Exactly solvable pieces for the spin-3/2 Heisenberg model on a modulated body-centred cubic lattice, J = (1, 1/2, 3/4, 1)

Spins 3/2 sit on an infinite body-centred cubic lattice with a periodic pattern of couplings. Its 3D cell has four sites (A1, A2, B, C), and B(0,1,0) is B shifted by (0,1,0) cells. Each cell's 16 bonds form four symmetry classes:
class 1, J₁ = 1: A1–B, A1–B(0,1,0), A2–B, A2–B(0,1,0) (making one-dimensional strands)
class 2, J₂ = 1/2: A1–C(1,0,−1), A1–C(1,−1,−1), A2–C(−1,0,0), A2–C(−1,−1,0) (making one-dimensional strands)
class 3, J₃ = 3/4: A1–C(0,0,−1), A1–C(0,−1,−1), A2–C, A2–C(0,−1,0) (making one-dimensional strands)
class 4, J₄ = 1: A1–B(1,0,0), A1–B(1,1,0), A2–B(−1,0,0), A2–B(−1,1,0) (making one-dimensional strands)
H = Σ J Sᵢ·Sⱼ counts each bond once, with ħ = 1. Bound the ground-state energy per site, e.

Decimal bounds are rounded outwards (lower ones down, upper ones up). Gaps and percentages come from the printed numbers.

Let cₖ be the mean of ⟨S·S⟩ over class k. The classes have 1, 1, 1 and 1 bonds per site, so e = c₁ + (1/2)c₂ + (3/4)c₃ + c₄. An operator inequality on a small piece, averaged over its symmetry copies, constrains c₁, c₂, c₃ and c₄ in any state. Minimizing e under such constraints gives a lower bound. A piece's sites are numbered as listed, and a sum of spins shares its letter with its quantum number.

Single bonds allow −15/4 ≤ c₁, c₂, c₃, c₄ ≤ 9/4, so e ≥ −195/16, with the optimum c = (−15/4, −15/4, −15/4, −15/4).

Stars.
(a) On the six-arm star {A1, B, B(1,0,0), B(0,1,0), C(0,0,−1), B(1,1,0), C(0,−1,−1)}, K = S₂+…+S₇ and T = S₁+K give S₁·K = (1/2)T(T+1) − (1/2)K(K+1) − 15/8, with minimum −15 at (K, T) = (9, 15/2) (next −27/2 at (8, 13/2), then −12 at (7, 11/2)). Its bonds 1–2, 1–4 (class 1), 1–5, 1–7 (class 3) and 1–3, 1–6 (class 4) give 2c₁ + 2c₃ + 2c₄ ≥ −15, which the last optimum's −45/2 violates.
(b) On the eight-arm star {B, A1, A2, A1(−1,0,0), A1(0,−1,0), A2(1,0,0), A2(0,−1,0), A1(−1,−1,0), A2(1,−1,0)}, K = S₂+…+S₉ and T = S₁+K give S₁·K = (1/2)T(T+1) − (1/2)K(K+1) − 15/8, with minimum −39/2 at (K, T) = (12, 21/2) (next −18 at (11, 19/2), then −33/2 at (10, 17/2)). Its bonds 1–2, 1–3, 1–5, 1–7 (class 1) and 1–4, 1–6, 1–8, 1–9 (class 4) give 4c₁ + 4c₄ ≥ −39/2, which the last optimum's −30 violates.
(c) The eight-arm star {C, A2, A1(0,0,1), A2(1,0,0), A2(0,1,0), A1(−1,0,1), A1(0,1,1), A2(1,1,0), A1(−1,1,1)} has the levels of (b). Its bonds 1–4, 1–6, 1–8, 1–9 (class 2) and 1–2, 1–3, 1–5, 1–7 (class 3) give 4c₂ + 4c₃ ≥ −39/2, which the last optimum's −30 violates.
By (a), (b) and (c), e = (1/8)(2c₁ + 2c₃ + 2c₄) + (3/16)(4c₁ + 4c₄) + (1/8)(4c₂ + 4c₃) ≥ −15/8 − 117/32 − 39/16 = −255/32, now at c = (−9/4, −9/4, −21/8, −21/8).

Complete multipartite pieces.
(d) On the complete bipartite graph of 2 + 3 sites {A1, A1(0,1,0), B(0,1,0), C(0,0,−1), B(1,1,0)}, K = S₁+S₂, L = S₃+S₄+S₅ and T = K+L give K·L = (1/2)T(T+1) − (1/2)L(L+1) − (1/2)K(K+1), with minimum −33/2 at (K, L, T) = (3, 9/2, 3/2) (next −14 at (3, 9/2, 5/2)). Its bonds 1–3, 2–3 (class 1), 1–4, 2–4 (class 3) and 1–5, 2–5 (class 4) give 2c₁ + 2c₃ + 2c₄ ≥ −33/2, which the last optimum's −15 satisfies.
They gain nothing, as c = (−9/4, −9/4, −21/8, −21/8) still satisfies all 17 inequalities kept for these pieces. The others aren't listed here.

Trial states give upper bounds.
Put B and C down and A1 and A2 up in every cell. Then 4 of 4, 4 of 4, 4 of 4 and 4 of 4 bonds are antiparallel, so c = (−9/4, −9/4, −9/4, −9/4) and e ≤ −117/16 = −7.3125.
On each antiparallel bond, with i up and j down, now apply exp(−2iθ SˣᵢSʸⱼ), and write s = sin θ, u = cos θ. These gates commute, and a partner of spin S shortens a site's mean spin by u^(2S). Summing 2S over a site's partners gives m = 24. With g = uᵐ⁻¹, a gated bond's ⟨S·S⟩ is multiplied by gᵢgⱼ + s(gᵢ + gⱼ):
  c₁ = −(9/4)u⁴⁶ − (9/2)su²³
  c₂ = −(9/4)u⁴⁶ − (9/2)su²³
  c₃ = −(9/4)u⁴⁶ − (9/2)su²³
  c₄ = −(9/4)u⁴⁶ − (9/2)su²³
At s = 0.04, c ≈ (−2.34536, −2.34536, −2.34536, −2.34536) and e ≤ −7.6224.

Each row keeps the pieces above it, except in the last column. Gaps run from the exact fractions above to the −7.6224 of the gated state, relative to its magnitude.
pieces added | inequalities kept for these pieces (the strongest for each left side) | e ≥ | gap | e ≥ from these and single bonds
single bonds | 8 | −12.1875 | 60% | −12.1875
stars | 43 | −7.9688 | 4.5% | −7.9688
complete multipartite pieces | 17 | −7.9688 | 4.5% | −8.6250
The last column also rests on:
  4c₁ + 4c₄ ≥ −21, from equal weights on the complete bipartite graph of 2 + 4 sites {A1, A2(1,0,0), B, B(1,0,0), B(0,1,0), B(1,1,0)}
  4c₂ + 4c₃ ≥ −21, from equal weights on the complete bipartite graph of 2 + 4 sites {A1, A2(1,0,−1), C(0,0,−1), C(1,0,−1), C(0,−1,−1), C(1,−1,−1)}
  for complete multipartite pieces, e = (1/8)(2c₁ + 2c₃ + 2c₄) + (3/16)(4c₁ + 4c₄) + (1/8)(4c₂ + 4c₃) ≥ −33/16 − 63/16 − 21/8 = −69/8
Of the inequalities kept in all rows together, 54 aren't printed above, as no bound in the table needs them.

So −7.9688 ≤ e ≤ −7.6224. The gated state leaves slack 0.9278 in (a), 0.7371 in (b) and 0.7371 in (c). Multiplied by 1/8, 3/16 and 1/8, that is 33%, 40% and 27% of the gap of 0.3464. With e ≤ −7.6224, single bonds and the lettered inequalities force c₁ ≤ −0.663; −3.636 ≤ c₂ ≤ −1.557; −3.087 ≤ c₃ ≤ −1.239; c₄ ≤ −0.663.

Varying J₃ alone also uses:
  4c₃ ≥ −21/2, from equal weights on the four-arm star {C, A2, A1(0,0,1), A2(0,1,0), A1(0,1,1)}
  2c₁ + 2c₂ + 2c₄ ≥ −15, from equal weights on the six-arm star {A1, B, B(1,0,0), B(0,1,0), B(1,1,0), C(1,0,−1), C(1,−1,−1)}
The bound is then a broken line:
J₃ | optimal c | e ≥
0 to 1/2 | (−9/4, −21/8, −9/4, −21/8) | −99/16 − (9/4)J₃
1/2 to 2 | (−9/4, −9/4, −21/8, −21/8) | −6 − (21/8)J₃